Heat-bath dynamics of the Blume–Emery–Griffiths chain

Each site of an infinite chain has a spin +, 0 or −. A configuration's weight has a factor 2 for each bond ++ or −−, 1/4 for each bond +− or −+, 4 for each spin 0 and 2 for each spin +. At rate 1 each site is redrawn given all the others. Bound the generator's gap Δ in equilibrium.

All bounds are rounded outwards (lower ones down, upper ones up). The percentage width comes from the printed bounds, as does the percentage after “at least”, which is rounded down.

Minus the generator is H = Σhᵢ, with projectors hᵢ = 1 − (conditional average over site i). In each context, with a dot for that site, the odds of +:0:− are
128:64:1 in +·+
16:16:1 in +·0 0·+
2:8:1 in +·− −·+
2:4:1 in 0·0
1:8:4 in 0·− −·0
1:32:32 in −·−

Path coupling gives Δ ≥ κ if a one-site difference between two copies always heals faster, by κ, than it spreads. The difference heals at rate 1, and spreads at the total variation by which it shifts a neighbour's law. When the site beyond is +, 0, −, that is:
difference | either side | worst total
+/0 | 1136/6369, 46/231, 31/143 | 62/143
+/− | 1022/2123, 175/429, 287/715 | 2044/2123
0/− | 10/33, 19/91, 12/65 | 20/33
So κ = 1 − 2044/2123 = 79/2123.

On 2 free sites (in parentheses) between fixed ones, the slowest blocks of H are
+(++,+0,+−,0+,00,0−,−+,−0,−−)0 (and 1 more with this spectrum): eigenvalues 0, 0.709, 0.981, 1.02, 1.29, …
+(++,+0,+−,0+,00,0−,−+,−0,−−)− (and 1 more with this spectrum): eigenvalues 0, 0.689, 0.986, 1.01, 1.31, …
0(++,+0,+−,0+,00,0−,−+,−0,−−)0: characteristic polynomial x(x − 2)⁴(3003x² − 4913x + 1938)(3003x² − 7099x + 4124), eigenvalues 0, 0.664, 0.972, 1.03, 1.34, …
0(++,+0,+−,0+,00,0−,−+,−0,−−)− (and 1 more with this spectrum): eigenvalues 0, 0.679, 0.977, 1.02, 1.32, …

A short certificate, checked exactly, is M = {h₁,h₂} + ΣᵢΣ_P aᵢ(P) Pᵢ ≥ 0, where h = ΣP, with one projector P for each context:
context | a₁, a₂ | 1 − Σa
+·+, 0·0 | 0.35, 0.31 | 0.34
+·0, +·− | 0.25, 0.41 | 0.34
0·+, −·+, −·0 | 0.4, 0.26 | 0.34
0·−, −·− | 0.3, 0.36 | 0.34
The anticommutators have total weight 1 at distance 1, as in H², and farther terms commute and have products ≥ 0. So the translates of M add up to at most H² − 0.34H, and Δ ≥ 0.34.

The transfer matrix on +, 0, − is [[16,16,1], [8,16,4], [2,16,8]]/4. From 8x³ − 80x² + 159x − 28 = 0 its top eigenvalue is 7.366, with left vector (1, 1.597, 0.3442) and right (1, 0.7986, 0.6884). Unrounded, these give P(++) = 0.2161, P(+0) = 0.1726, P(+−) = 0.0093, P(0+) = 0.1726, P(00) = 0.2757, P(0−) = 0.0594, P(−+) = 0.0093, P(−0) = 0.0594, P(−−) = 0.0256.

Upper bounds. A test function Σₓe^(ikx)uₓ gives Δ ≤ f/S, its Dirichlet form over its variance, per site. Below, [w] is 1 where the string w occurs and 0 elsewhere. For u = spin at k = 0, f sums probability × rate × |change|² over one direction of each move that contributes: +(0→+)+ 0.0587 × 128/193 × 1; +(0→+)0 0.0937 × 16/33 × 1; +(0→+)− 0.0202 × 2/11 × 1; +(−→+)+ 0.000917 × 128/193 × 4; +(−→+)0 0.00586 × 16/33 × 4; +(−→+)− 0.00252 × 2/11 × 4; +(−→0)+ 0.000917 × 64/193 × 1; +(−→0)0 0.00586 × 16/33 × 1; +(−→0)− 0.00252 × 8/11 × 1; 0(0→+)+ 0.0937 × 16/33 × 1; 0(0→+)0 0.150 × 2/7 × 1; 0(0→+)− 0.0323 × 1/13 × 1; 0(−→+)+ 0.00586 × 16/33 × 4; 0(−→+)0 0.0374 × 2/7 × 4; 0(−→+)− 0.0161 × 1/13 × 4; 0(−→0)+ 0.00586 × 16/33 × 1; 0(−→0)0 0.0374 × 4/7 × 1; 0(−→0)− 0.0161 × 8/13 × 1; −(0→+)+ 0.0202 × 2/11 × 1; −(0→+)0 0.0323 × 1/13 × 1; −(0→+)− 0.00695 × 1/65 × 1; −(−→+)+ 0.00252 × 2/11 × 4; −(−→+)0 0.0161 × 1/13 × 4; −(−→+)− 0.00695 × 1/65 × 4; −(−→0)+ 0.00252 × 8/11 × 1; −(−→0)0 0.0161 × 8/13 × 1; −(−→0)− 0.00695 × 32/65 × 1. S is the Fourier sum of the covariances at all distances, and both come from unrounded values. The best few distinct bounds from each length of string, with k the best multiple of π/2 or π/3 for each u:
u | mean | covariance at distance 0, 1, … | k | S | f | Δ ≤
spin | 0.304 | 0.400, 0.131, 0.0433 | 0 | 0.791 | 0.321 | 0.406
[+] | 0.398 | 0.240, 0.0577, 0.0185 | 0 | 0.4104 | 0.2055 | 0.501
[−] | 0.0943 | 0.0854, 0.0167, 0.00523 | 0 | 0.1344 | 0.07480 | 0.557
[+] − [0] | −0.110 | 0.894, 0.135, 0.0403 | 0 | 1.2829 | 0.81471 | 0.636
[++] | 0.216 | 0.169, 0.0706, 0.0170 | 0 | 0.361 | 0.263 | 0.729
[0−] | 0.0594 | 0.0559, −0.00353, 0.000850 | 0 | 0.0515 | 0.0505 | 0.981
[+++] | 0.117 | 0.104, 0.0500, 0.0208 | 0 | 0.2600 | 0.2485 | 0.956
[000] | 0.150 | 0.127, 0.0589, 0.0217 | 0 | 0.293 | 0.377 | 1.29
Optimizing u on 2, 3, 4, 5 sites (6, 18, 54, 162 parameters, 0.1 s) gives Δ ≤ 0.4016, 0.4004, 0.4002, 0.4002 at k = 0.

Lower bounds. Let εₘ be the least nonzero level of m consecutive terms with the worst fixed boundary. Terms more than 1 apart commute, so their products are ≥ 0, and ‖h‖ ≤ 1. Squaring the block and adding its translates, as Knabe did, then gives Δ ≥ (mεₘ − 1)/(m − 1). Gosset and Mozgunov's weights j(m + 1 − j) on the terms give (25/21)(ε₄ − 1/5) at m = 4. More flexibly, a semidefinite program makes Σᵢⱼhᵢhⱼ/(m − |i − j|) − γΣhᵢ/m + Y⊗1 − 1⊗Y ≥ 0 on the block, where Y acts on the excited states of m − 1 terms, within each class of strings that they connect. Over all translates Y cancels and only distant products are missing, so H² ≥ γH and Δ ≥ γ.
m | largest matrix | εₘ ≥ | that boundary | Knabe | Gosset–Mozgunov | unknowns in Y | γ | seconds
2 | 9 | 0.6637 | 0…0 | 0.3274 | 0.3274 | 27 | 0.354 | 0.03
3 | 27 | 0.5469 | 0…0 | 0.320 | 0.342 | 324 | 0.3926 | 0.1
4 | 81 | 0.4929 | 0…− | 0.323 | 0.348 | 3159 | 0.3988 | 7
5 | 243 | 0.4615 | −…− | 0.326 | 0.348 | – | not run | 0.2

What mattered at m = 3. Each version of that inequality is limited by a worst block state (uncertified), whose products at distance 0, 1, … add up to about the best γ, in units of its energy. With Y = 0 it has 25, 50, 25% of its energy on successive terms, whereas Y forces equal shares.
version | % of its energy in the leading contexts | products by distance | γ
Y = 0 | 0·0: 50, +·0: 14, 0·+: 14, 0·−: 7, the rest: 15 | 1.000, −0.680, 0.002 | 0.321
no products beyond distance 1 | 0·0: 40, +·0: 14, 0·+: 14, 0·−: 9, the rest: 23 | 1.000, −0.621 | 0.379
full | 0·0: 37, +·0: 16, 0·+: 16, 0·−: 8, the rest: 23 | 1.000, −0.612, 0.005 | 0.3926

So 0.3988 ≤ Δ ≤ 0.4002, a width of 0.35% of the upper bound. The level ε₅ exceeds Δ by at least 15%.